A ladder of bounds on the lowest ¹Σ⁺ and ³Σ⁺ levels of LiH₂³⁺ (line with spacings R and 2R, R = 1.25 bohr)

Two electrons move in the continuum around fixed nuclei: H(1), H(2) and Li lie on a line in that order, with spacings R and 2R, where R = 1.25. In atomic units Ĥ = h₁ + h₂ + 1/r₁₂, with h = −∇²/2 − 1/r_H(1) − 1/r_H(2) − 3/r_Li. Energies omit the nuclear repulsion, 1/1.25 + 3/2.5 + 3/3.75 = 2.8. The point group is C∞v, of whose rotations about the z axis only multiples of 45° are used to sort the states. In each of the sectors ¹Σ⁺ (totally symmetric) and ³Σ⁺, the levels are E₀ ≤ E₁ ≤ …, with each multiplet counted once. Enclose E₀.

Bounds are rounded outwards (lower ones and ρ down, upper ones up). Percentage gaps come from the printed numbers.

The simplest bound unites the centres. With the hydrogen-like g_A = −∇²/2 − 5/r_A, h = (1/5)g_H(1) + (1/5)g_H(2) + (3/5)g_Li, so dropping the repulsion and filling each g's shells gives at least −25 for singlets (1s²) and −15.625 for triplets (1s 2s). The states of h below −0.81 are counted by the eigenvalues above 1 of its Birman–Schwinger kernel. Expanding that in 1518 Sturmians, with a bound on the rest, shows that eigenvalue number 19 is at most 0.958, so there are only 18: 8×σ + 4×π + δ. Gaussian orbitals |i⟩ approximate those, and 5×σ + 2×π more allow for correlation. Bounds on their residuals prove h ≥ Σ eᵢ|i⟩⟨i| − 0.81(1 − P), where P projects on all 27. These are the main ones used below, with their radius about the centre of charge, their mean inverse distance from each kind of centre (which shows where they sit) and their e:

orbital | √⟨r²⟩ | ⟨1/r_H(1)⟩ | ⟨1/r_H(2)⟩ | ⟨1/r_Li⟩ | e
1σ | 1.36 | 0.27 | 0.40 | 3.00 | −5.169
2σ | 1.76 | 0.79 | 1.18 | 0.46 | −2.426
3σ | 2.07 | 0.78 | 0.65 | 0.63 | −1.829
4σ | 2.7 | 0.22 | 0.29 | 0.78 | −1.622
5σ | 3.0 | 0.57 | 0.69 | 0.40 | −1.237
6σ | 3.1 | 0.48 | 0.42 | 0.43 | −1.037

¹Σ⁺ has 13·14/2 (σ⊗σ) + 6·7/2 (π⊗π) + 1·2/2 (δ⊗δ) = 113 configurations. ³Σ⁺ has 13·12/2 (σ⊗σ) + 6·5/2 (π⊗π) = 93 configurations. Without repulsion a configuration has its bare energy, the sum of its e. A state with an electron outside P is only known to lie above −5.169 − 0.81 = −5.979, a ceiling on every bound from these orbitals. Bazley's projection restores part of the repulsion: by Cauchy–Schwarz, 1/r₁₂ is at least the operator that is (Q r₁₂ Q)⁻¹ on a set Q of configurations and 0 elsewhere, so that replacement lowers every level.

Alone in Q, a configuration is lifted by 1/⟨r₁₂⟩, which is less than its true ⟨1/r₁₂⟩, while the others stay at their bare energies. The lowest few are:

sector | configuration | bare | ⟨r₁₂⟩ | bare + 1/⟨r₁₂⟩ | ⟨1/r₁₂⟩
¹Σ⁺ | (1σ)² | −5.169 − 5.169 = −10.338 | 0.7301 | −8.97 | 1.87
¹Σ⁺ | 1σ 2σ | −5.169 − 2.426 = −7.595 | 2.642 | −7.22 | 0.459
¹Σ⁺ | 1σ 3σ | −5.169 − 1.829 = −6.998 | 2.490 | −6.60 | 0.627
¹Σ⁺ | 1σ 4σ | −5.169 − 1.622 = −6.791 | 1.846 | −6.25 | 0.758
¹Σ⁺ | 1σ 5σ | −5.169 − 1.237 = −6.406 | 3.378 | −6.11 | 0.401
³Σ⁺ | 1σ 2σ | −5.169 − 2.426 = −7.595 | 2.661 | −7.22 | 0.430
³Σ⁺ | 1σ 3σ | −5.169 − 1.829 = −6.998 | 2.545 | −6.61 | 0.532
³Σ⁺ | 1σ 4σ | −5.169 − 1.622 = −6.791 | 1.901 | −6.26 | 0.628
³Σ⁺ | 1σ 5σ | −5.169 − 1.237 = −6.406 | 3.391 | −6.11 | 0.381
³Σ⁺ | 1σ 6σ | −5.169 − 1.037 = −6.206 | 3.526 | −5.92 | 0.368

With Q made of all configurations of the lowest orbitals (34 s in all), each sector's first two levels are bounded as follows:

orbitals | size of Q in ¹Σ⁺ | E₀ ≥ | E₁ ≥ | size of Q in ³Σ⁺ | E₀ ≥ | E₁ ≥
1 | 1 | −8.969 | −7.595 | 0 | −7.595 | −6.998
2 | 3 | −8.965 | −7.214 | 1 | −7.220 | −6.998
3 | 6 | −8.952 | −7.201 | 3 | −7.208 | −6.791
5 | 7 | −8.950 | −7.201 | 3 | −7.208 | −6.791
8 | 13 | −8.926 | −7.200 | 7 | −7.207 | −6.552
12 | 25 | −8.918 | −7.197 | 16 | −7.204 | −6.533
18 | 47 | −8.910 | −7.196 | 34 | −7.204 | −6.530
22 | 71 | −8.895 | −7.193 | 55 | −7.201 | −6.522
27 | 113 | −8.765 | −7.190 | 93 | −7.199 | −6.512

For a normalized ψ of K symmetrized correlated Gaussians, λ = ⟨Ĥ⟩ is an upper bound and r = (Ĥ − λ)ψ is the residual. If λ < ρ ≤ E₁, then (Ĥ − E₀)(Ĥ − ρ) ≥ 0, which gives Temple's E₀ ≥ λ − ‖r‖²/(ρ − λ). Even with half its kinetic energy, h is certified to stay above −10.9. So with T the electrons' kinetic energy and any s > 0, Ĥ + c ≥ (T + s)/2 for c = 21.8 + s/2. Dividing the product by Ĥ + c discounts the residual's short wavelengths, and gives the weighted bound E₀ ≥ λ − μ(ρ + c)/(ρ − λ) for a certified μ ≥ 2⟨r|(T + s)⁻¹|r⟩. Both norms are rounded up far enough to cover the rounding of λ.

¹Σ⁺ has ρ = −7.19, s = 5 and c = 24.3:

K | λ | ‖r‖² | μ | Temple's bound | weighted bound | seconds
2 | −8.426 | 35.9 | 0.395 | −37.5 | −13.895 | 0.1
4 | −8.573 | 23.0 | 0.107 | −25.3 | −9.897 | 0.2
8 | −8.612 | 12.3 | 0.0157 | −17.27 | −8.801 | 0.4
16 | −8.6185 | 5.43 | 0.00189 | −12.42 | −8.6412 | 0.9
32 | −8.61938 | 2.06 | 0.000220 | −10.07 | −8.62202 | 2.2
64 | −8.619470 | 0.666 | 1.51×10⁻⁵ | −9.086 | −8.619651 | 5.6
128 | −8.6194761 | 0.411 | 1.31×10⁻⁶ | −8.907 | −8.6194918 | 13

In the last row ρ − λ = 1.4294761, so the weighted bound subtracts 1.31×10⁻⁶·17.11/1.4294761 ≤ 0.0000157.

³Σ⁺ has ρ = −6.512, s = 5 and c = 24.3:

K | λ | ‖r‖² | μ | Temple's bound | weighted bound | seconds
4 | −7.096 | 17.0 | 0.119 | −36.3 | −10.721 | 0.2
8 | −7.162 | 11.9 | 0.0551 | −25.5 | −8.670 | 0.4
16 | −7.188 | 7.43 | 0.0139 | −18.2 | −7.554 | 0.8
32 | −7.1947 | 2.91 | 0.00222 | −11.46 | −7.2526 | 1.7
64 | −7.19561 | 1.14 | 0.000198 | −8.87 | −7.20077 | 4.4
128 | −7.195684 | 0.572 | 1.52×10⁻⁵ | −8.033 | −7.196080 | 13
256 | −7.1956897 | 0.274 | 2.31×10⁻⁶ | −7.597 | −7.1957499 | 42

In the last row ρ − λ = 0.6836897, so the weighted bound subtracts 2.31×10⁻⁶·17.788/0.6836897 ≤ 0.0000602.

Here are the lower bounds together. In brackets is each one's gap to the best upper bound, relative to the ionization energy (the ion's ground energy, from a separate trial function, less this level's upper bound: −5.168 + 8.619 = 3.451 for ¹Σ⁺, −5.168 + 7.195 = 2.027 for ³Σ⁺).

method | ¹Σ⁺ | ³Σ⁺
united centres | −25 (475%) | −15.625 (416%)
bare | −10.338 (50%) | −7.595 (20%)
Bazley, one configuration | −8.969 (10%) | −7.220 (1.2%)
Bazley, 27 orbitals | −8.765 (4.2%) | −7.199 (0.16%)
Temple | −8.907 (8.3%) | −7.597 (20%)
weighted | −8.6194918 (0.00045%) | −7.1957499 (0.0030%)
E₀ ∈ | [−8.6194918, −8.6194761] | [−7.1957499, −7.1956897]

³Σ⁺ − ¹Σ⁺ is in [1.4237262, 1.4238021], and the first row whose bound on ³Σ⁺ proves that order is "bare". Adding 2.8 for the centres puts ¹Σ⁺ above −5.820, at least 1.402 above separated ground-state Li⁺ + H⁺ + H⁺ (at most −(3 − 5/16)² ≤ −7.222, by a screened 1s² trial function). Adding 2.8 for the centres puts ³Σ⁺ above −4.396, at least 0.604 above separated ground-state Li²⁺ + H + H⁺ (−9/2 − 1/2 = −5). The lowest triplet is ³Σ⁺, as the same methods give ³Π ≥ −6.359 and at least −5.979 in every other sector. The last trial functions have these means, which are not bounds (Σ runs over the electrons, and equivalent centres are averaged):

state | kinetic energy | r₁₂ | 1/r₁₂ | Σ1/r_H(1) | Σ1/r_H(2) | Σ1/r_Li
¹Σ⁺ | 7.258 | 0.867 | 1.563 | 0.537 | 0.810 | 5.364
³Σ⁺ | 5.370 | 2.96 | 0.372 | 1.199 | 1.597 | 3.380